Replacing the long-range repulsion in oxamide by a short-range lower bound

The molecule is C₂H₄N₂O₂, with the SMILES NC(=O)C(N)=O. Its six heavy atoms, numbered in that order, have one π orbital each, and the five bonds are 1–2–3, 4–5, 2–4 and 4–6. The Hamiltonian is H = −t Σ hᵢⱼ + Σ εᵢnᵢ + U Σ nᵢ↑nᵢ↓ + Σ Vᵢⱼ(nᵢ − zᵢ)(nⱼ − zⱼ), where hᵢⱼ = Σσ (c†ᵢσ cⱼσ + h.c.) hops along a bond. Here t = 2.4 eV and U = 11.13 eV. The site energy εᵢ is −10 eV on nitrogens 1 and 5, −4 eV on oxygens 3 and 6, and 0 elsewhere. The core charge zᵢ is 2 on atoms 1 and 5, and 1 elsewhere. The geometry is idealized as flat, with bonds of 1.4 Å and 120° angles; 1–2–4–5 is trans. The last sum has each pair of atoms once. At r Å apart, Vᵢⱼ is the Mataga–Nishimoto form U/(1 + Ur/14.4) rounded to 0.01 eV, which at the shortest distances gives 5.35 eV at 1.40 Å, 3.87 eV at 2.425 Å and 3.52 eV at 2.80 Å.

E₀ is the lowest energy of this finite Pariser–Parr–Pople model with eight π electrons. How much of the repulsion can a short-range model keep, while staying below it as an operator?

Bounds are rounded outwards (lower ones down, upper ones up), and the uniform repulsion W is rounded down. Errors come from the printed numbers.

Up to one-body terms the repulsion is ½Σᵢⱼ Vᵢⱼnᵢnⱼ, with Vᵢᵢ = U. Its rows for inequivalent atoms are:
atom 1: 11.13, 5.35, 3.87, 3.87, 2.88, 3.52
atom 2: 5.35, 11.13, 5.35, 5.35, 3.87, 3.87
atom 3: 3.87, 5.35, 11.13, 3.87, 3.52, 2.88

Put xᵢ = nᵢ − ρᵢ, with ρ = (1.71, 0.82, 1.47, 0.82, 1.71, 1.47) rounded from the symmetry-averaged density of H's numerical ground state, so that Σxᵢ = 0; all eigenvalues below are on such neutral vectors. If V − W is positive semidefinite on them, dropping ½x·(V − W)x can only lower the energy. This is Onsager's argument, and it leaves the repulsion W and a one-body potential. The simpler model's ground state, tried in the full H, also gives an upper bound. A uniform on-site W can be as large as V's least eigenvalue, 4.666 eV, whose charge pattern is (0.23, −0.62, 0.23, 0.62, −0.23, −0.23). With W = 4.66 eV, the dropped term's mean in H's numerical ground state is spread over V's eigenvectors as follows.

eigenvalue v | ⟨x²⟩ along it | ½(v − 4.66)⟨x²⟩
4.666 | 0.5974 | 0.002
5.827 | 0.5119 | 0.299
6.620 | 0.3292 | 0.323
7.900 | 0.3039 | 0.492
9.714 | 0.0558 | 0.141

A small semidefinite program then chooses, for each of two ranges, a W that is positive semidefinite on neutral vectors and makes that mean nearly least, and V − W ⪰ 0 is checked exactly after rounding. The table has one entry of each symmetry class where some W isn't 0.

atom or pair | V | W on-site | W up to one bond
1 | 11.13 | 6.51 | 5.02
2 | 11.13 | 3.56 | 5.59
3 | 11.13 | 6.72 | 8.20
1–2 | 5.35 | 0 | −0.31
2–3 | 5.35 | 0 | 1.29
2–4 | 5.35 | 0 | 0.81

Each interacting model's energy is certified by Cholesky factorization in every spin sector, in about 0.02 s. The best determinant found gives −35.218 eV, which is 0.730 eV above the last row's upper bound. Errors are measured from that bound, as shares of this correlation energy.

W | largest eigenvalue of V − W | dropped term's mean in H's state | Σ⟨nᵢ↑nᵢ↓⟩ in the simpler model | E₀ ≥ | E₀ ≤ | lower bound's error
none (Hartree) | 9.71 | 5.446 | 2.74 | −42.438 | −34.072 | 889%
uniform on-site | 5.05 | 1.257 | 2.65 | −37.276 | −35.867 | 182%
on-site | 4.20 | 0.679 | 2.66 | −36.663 | −35.907 | 98%
up to one bond | 4.26 | 0.266 | 2.65 | −36.232 | −35.927 | 39%
all of V | 0.00 | 0.000 | 2.66 | −35.949 | −35.948 | –

Cutting V off in the fluctuations x, while keeping the one-body potential, isn't safe. Taking U alone or U and the bonds' Vᵢⱼ as W leaves least eigenvalues of −6.46 and −6.88 eV in V − W, and gives energies of about −31.893 and −35.869 eV, both above E₀.